How small can Fm⁷⁶⁺ be?

Fm⁷⁶⁺ (chromium-like fermium) has 24 electrons and a fixed nucleus, with H = Σᵢ(−½∇ᵢ² − 100/rᵢ) + W (continuum, nonrelativistic, atomic units), where W sums 1/rᵢⱼ over 276 pairs. What do bounds on energies prove about ⟨Σrᵢ⟩, ⟨Σrᵢ²⟩ and ⟨Σ1/rᵢ²⟩ in an exact ground state, of energy E?

Bounds are rounded outwards (lower ones down, upper ones up), as are the two percentages that pin ⟨Σ1/rᵢ²⟩. The gap and percentages come from the printed numbers.

The Hartree–Fock determinant [Ar] 3d⁶ ⁵D gives E ≤ −25013. So for an observable A and any number t, a lower bound L on H + tA gives, in the ground state, t⟨A⟩ ≥ L − E ≥ L + 25013. Smearing the 24 electrons to Gaussians of width s lowers their repulsion, and their difference from a screening charge (charges q shaped like exp(−r²/a²)) has a positive Coulomb energy. Dropping that square gives Onsager's inequality W ≥ Σᵢu(rᵢ) − D, with u(r) = maxₛ[Σq erf(r/√(a² + s²))/r − 1/(√(2π)s)] and D = ΣΣqq′/√(π(a² + a′²)). That leaves independent electrons, whose lowest levels we add up. At t = 0, (q, a) = (1.9, 0.015), (6.8, 0.045), (15.1, 0.12) gives D ≤ 2743.06 (the unrounded sum of self-energies near 96.0, 410, 758 and cross terms near 307, 268, 904). At a few radii, with one term for each Gaussian and the smeared electron's self-energy last, adding the terms as rounded:

r | best s | u(r) | screened charge 100 − ru
0.01 | 0.011 | 105 + 163 + 141 − 36 = 373 | 96.3
0.02 | 0.013 | 80 + 154 + 140 − 31 = 343 | 93.1
0.05 | 0.023 | 37.6 + 114.0 + 132.0 − 17.3 = 266.3 | 86.7
0.1 | 0.039 | 19.0 + 66.8 + 111.4 − 10.2 = 187.0 | 81.3
0.2 | 0.076 | 9.5 + 34.0 + 72.0 − 5.2 = 110.3 | 77.9

Lower bounds on the filled levels of −½∇² − 100/r + u are 1s² −4642.27, 2s² −999.12, 2p⁶ −979.71, 3s² −396.90, 3p⁶ −388.07, 3d⁶ −372.32, so E ≥ −22517.18 − 2743.06 ≥ −25261. That gap, 248 or 0.99% of the upper bound's size, gets divided by t, so t can't be small, while a large t distorts the atom.

The virial theorem puts the kinetic energy at T ≤ 25261. Hardy's inequality gives ⟨Σ1/rᵢ²⟩ ≤ 8T ≤ 202088. Filling oscillator shells, 2 × 1.5 + 6 × 2.5 + 12 × 3.5 + 4 × 4.5 = 78, gives ⟨Σrᵢ²⟩ ≥ 78²/2T ≥ 0.120. Filling hydrogenic ones gives ⟨Σ1/rᵢ⟩ ≤ 2√((2/2 + 8/8 + 14/18)T) ≤ 530, so ⟨Σrᵢ⟩ ≥ 24²/530 ≥ 1.08. Adding tA to the one-electron potential, and refitting the screening, gives, around the best t:

A | t | L | ⟨A⟩
Σ1/rᵢ² | −0.015 | −26097 | ≤ 72267
Σ1/rᵢ² | −0.03 | −27064 | ≤ 68367
Σ1/rᵢ² | −0.07 | −30728 | ≤ 81643
Σ1/rᵢ² | 0.02 | −24300 | ≥ 35650
Σ1/rᵢ² | 0.05 | −23099 | ≥ 38280
Σ1/rᵢ² | 0.1 | −21544 | ≥ 34690
Σrᵢ | 700 | −23697 | ≥ 1.88
Σrᵢ | 1500 | −22069 | ≥ 1.96
Σrᵢ | 3000 | −19254 | ≥ 1.91
Σrᵢ² | 2000 | −24681 | ≥ 0.166
Σrᵢ² | 5000 | −23953 | ≥ 0.212
Σrᵢ² | 10000 | −22936 | ≥ 0.207

With the term 5000r², (q, a) = (1.8, 0.015), (6.6, 0.045), (15.5, 0.1) gives D ≤ 3077.41 and, per electron, the lower bounds 1s² −4618.69, 2s² −958.65, 2p⁶ −943.83, 3d¹⁰ −291.90, 3p⁴ −284.56, so H + tA ≥ −20874.90 − 3077.41 ≥ −23953. Hence ⟨Σrᵢ²⟩ ≥ (−23953 + 25013)/5000 ≥ 0.212. Compared with t = 0, this filling has 4 more in 3d, with 2 fewer in 3s and 2 fewer in 3p.

With the term 1500r, (q, a) = (1.8, 0.015), (6.8, 0.045), (15.3, 0.098) gives D ≤ 3142.31 and, per electron, the lower bounds 1s² −4591.85, 2s² −885.47, 2p⁶ −878.88, 3d¹⁰ −195.50, 3p⁴ −185.84, so H + tA ≥ −18926.28 − 3142.31 ≥ −22069. Hence ⟨Σrᵢ⟩ ≥ (−22069 + 25013)/1500 ≥ 1.96.

The term −0.03/r² lowers the effective l of s states to √(¼ − 0.06) − ½ = −0.064. Then (q, a) = (1.9, 0.014), (6.9, 0.043), (15.2, 0.12) gives D ≤ 2837.94 and, per electron, the lower bounds 1s² −5333.36, 2s² −1072.19, 2p⁶ −997.98, 3s² −414.97, 3p⁶ −392.19, 3d⁶ −373.88, so H + tA ≥ −24225.34 − 2837.94 ≥ −27064. Hence ⟨Σ1/rᵢ²⟩ ≤ (−27064 + 25013)/(−0.03) ≤ 68367.

For comparison, per electron in the determinant's (not canonical) orbitals:

subshell | ⟨1/r²⟩ | ⟨r⟩ | ⟨r²⟩
1s | 19817 | 0.0151 | 0.000305
2s | 2287 | 0.0627 | 0.00459
2p | 762 | 0.0528 | 0.00336
3s | 591 | 0.149 | 0.0253
3p | 197 | 0.141 | 0.0228
3d | 115 | 0.121 | 0.0168
sum over all 24 | 51834 | 2.34 | 0.318

So ⟨Σ1/rᵢ²⟩, of which 1s supplies 76%, is pinned between 73% and 132% of the determinant's value. The bound on ⟨Σrᵢ⟩ reaches 84% (from T alone, 46%), and that on ⟨Σrᵢ²⟩, of which 3p supplies 43%, reaches 67% (from T alone, 38%). Neither gets an upper bound, since for t < 0 the energy is unbounded below.